Exactly solvable pieces for the spin-1/2 Heisenberg model on the Union Jack lattice, J = (1, 1)

Spins 1/2 sit on the infinite Union Jack lattice (the dual of the tiling 4.8²). Its 2D cell has two sites (A, B), and A(1,0) is A shifted by (1,0) cells. Each cell's six bonds form two symmetry classes:
class 1, J₁ = 1: A–A(1,0), A–A(0,1) (making a connected net)
class 2, J₂ = 1: A–B, A–B(1,0), A–B(0,−1), A–B(1,−1) (making a connected net)
H = Σ J Sᵢ·Sⱼ counts each bond once, with ħ = 1. Bound the ground-state energy per site, e.

Decimal bounds are rounded outwards (lower ones down, upper ones up). Gaps and percentages come from the printed numbers.

Let cₖ be the mean of ⟨S·S⟩ over class k. The classes have 1 and 2 bonds per site, so e = c₁ + 2c₂. An operator inequality on a small piece, averaged over its symmetry copies, constrains c₁ and c₂ in any state. Minimizing e under such constraints gives a lower bound. A piece's sites are numbered as listed, and a sum of spins shares its letter with its quantum number.

Single bonds allow −3/4 ≤ c₁, c₂ ≤ 1/4, so e ≥ −9/4, with the optimum c = (−3/4, −3/4).

Stars.
(a) On the four-arm star {A, B, B(1,0), B(0,−1), B(1,−1)}, K = S₂+S₃+S₄+S₅ and T = S₁+K give S₁·K = (1/2)T(T+1) − (1/2)K(K+1) − 3/8, with minimum −3/2 at (K, T) = (2, 3/2) (next −1 at (1, 1/2), then 0 at (0, 1/2)). Its four bonds of class 2 give 4c₂ ≥ −3/2, which the last optimum's −3 violates.
(b) On the eight-arm star {A, B, A(1,0), A(−1,0), A(0,1), A(0,−1), B(1,0), B(0,−1), B(1,−1)}, K = S₂+…+S₉ and T = S₁+K give S₁·K = (1/2)T(T+1) − (1/2)K(K+1) − 3/8, with minimum −5/2 at (K, T) = (4, 7/2) (next −2 at (3, 5/2), then −3/2 at (2, 3/2)). Its bonds 1–3, 1–4, 1–5, 1–6 (class 1) and 1–2, 1–7, 1–8, 1–9 (class 2) give 4c₁ + 4c₂ ≥ −5/2, which the last optimum's −6 violates.
By (a) and (b), e = (1/4)(4c₂) + (1/4)(4c₁ + 4c₂) ≥ −3/8 − 5/8 = −1, now at c = (−1/4, −3/8).

Simplices.
(c) On the triangle {A, B, A(0,1)}, T = S₁+S₂+S₃ gives S₁·S₂ + S₁·S₃ + S₂·S₃ = (1/2)T(T+1) − 9/8, with minimum −3/4 at T = 1/2 (next 3/4 at 3/2). Its bonds 1–3 (class 1) and 1–2, 2–3 (class 2) give c₁ + 2c₂ ≥ −3/4, which the last optimum's −1 violates.
By (c), e = (c₁ + 2c₂) ≥ −3/4, now at c = (−3/8, −3/16).

Complete multipartite pieces gain nothing, as c = (−1/4, −1/4) has the same energy and satisfies the earlier ones and all 4 inequalities kept for these pieces, which aren't listed here.

Pieces with weighted inner bonds.
(d) On the bow tie {B, A, A(0,1), A(−1,0), A(−1,1)}, K = S₂+S₃, L = S₄+S₅, M = K+L and T = S₁+M give 2S₁·M + S₄·S₅ + S₂·S₃ = T(T+1) − M(M+1) + (1/2)L(L+1) + (1/2)K(K+1) − 9/4, with minimum −5/2 at (K, L, M, T) = (0, 1, 1, 1/2) and (1, 1, 2, 3/2) (next −3/2 at (0, 0, 0, 1/2) and (1, 1, 1, 1/2)), up to swapping like groups of sites. Its bonds 2–3, 4–5 (class 1) and 1–2, 1–3, 1–4, 1–5 (class 2), counted with their weights, give 2c₁ + 8c₂ ≥ −5/2, which the last optimum's −5/2 just meets.
(e) On the four-triangle windmill {A, B, A(−1,0), A(1,0), B(1,−1), A(0,1), B(1,0), A(0,−1), B(0,−1)}, K = S₂+S₃, L = S₄+S₅, M = S₆+S₇, N = S₈+S₉, P = K+L+M+N and T = S₁+P give 2S₁·P + S₈·S₉ + S₆·S₇ + S₄·S₅ + S₂·S₃ = T(T+1) − P(P+1) + (1/2)N(N+1) + (1/2)M(M+1) + (1/2)L(L+1) + (1/2)K(K+1) − 15/4, with minimum −4 at (K, L, M, N, P, T) = (0, 0, 0, 1, 1, 1/2), (0, 0, 1, 1, 2, 3/2), (0, 1, 1, 1, 3, 5/2) and (1, 1, 1, 1, 4, 7/2) (next −3), up to swapping like groups of sites. Its four class-1 and eight class-2 bonds, counted with their weights, give 8c₁ + 12c₂ ≥ −4, which the last optimum's −5 violates.
By (d) and (e), e = (1/10)(2c₁ + 8c₂) + (1/10)(8c₁ + 12c₂) ≥ −1/4 − 2/5 = −13/20, now at c = (−1/20, −3/10).

Trial states give upper bounds.
Put B down and A up in every cell. Then 0 of 2 and 4 of 4 bonds are antiparallel, so c = (1/4, −1/4) and e ≤ −1/4 = −0.25.
On each antiparallel bond, with i up and j down, now apply exp(−2iθ SˣᵢSʸⱼ), and write s = sin θ, u = cos θ. These gates commute, and a partner of spin S shortens a site's mean spin by u^(2S). Summing 2S over a site's partners gives m = 4. With g = uᵐ⁻¹, a gated bond's ⟨S·S⟩ is multiplied by gᵢgⱼ + s(gᵢ + gⱼ), and any other's by u^(2S) for each partner that its ends don't share:
  c₁ = (1/4)u⁴
  c₂ = −(1/4)u⁶ − (1/2)su³
At s = 0.34, c ≈ (0.1955, −0.3143) and e ≤ −0.4331.
Or isolate the braced square {A, A(0,1), B, B(1,0)}, repeated by (1,1) and (1,−1). Rotation-averaged ground states make all other bonds vanish. On {A, A(0,1), B, B(1,0)}, K = S₃+S₄ and T = S₁+S₂+K give S₁·S₂ + S₁·K + S₂·K = (1/2)T(T+1) − (1/2)K(K+1) − 3/4, with minimum −7/4 at (K, T) = (1, 0). So e ≤ (−7/4)/4 = −7/16 = −0.4375.

Each row keeps the pieces above it, except in the last column. Gaps run from the exact fractions above to the −7/16 of the product of pieces, relative to its magnitude.
pieces added | inequalities kept for these pieces (the strongest for each left side) | e ≥ | gap | e ≥ from these and single bonds
single bonds | 4 | −2.2500 | 414% | −2.2500
stars | 7 | −1.0000 | 129% | −1.0000
simplices | 1 | −0.7500 | 71% | −0.7500
complete multipartite pieces | 4 | −0.7500 | 71% | −1.0000
pieces with weighted inner bonds | 28 | −0.6500 | 49% | −0.6500
The last column also rests on:
  4c₂ ≥ −2, from equal weights on the square {A, A(1,0), B(1,0), B(1,−1)} (opposite corners first)
  4c₁ + 4c₂ ≥ −2, from equal weights on the square pyramid {B, A, A(−1,1), A(−1,0), A(0,1)}
  for complete multipartite pieces, e = (1/4)(4c₂) + (1/4)(4c₁ + 4c₂) ≥ −1/2 − 1/2 = −1
Of the inequalities kept in all rows together, 33 aren't printed above, as no bound in the table needs them.

So −0.6500 ≤ e ≤ −0.4375. With e ≤ −7/16, single bonds and the lettered inequalities force c₁ ≥ −0.688; −0.375 ≤ c₂ ≤ 0.125.

Varying J₂ alone also uses:
  4c₁ ≥ −3/2, from equal weights on the four-arm star {A, A(1,0), A(−1,0), A(0,1), A(0,−1)}
The bound is then a broken line:
J₂ | optimal c | e ≥
0 to 3/4 | (−3/8, −1/12) | −3/8 − (1/6)J₂
3/4 to 2 | (−1/20, −3/10) | −1/20 − (3/5)J₂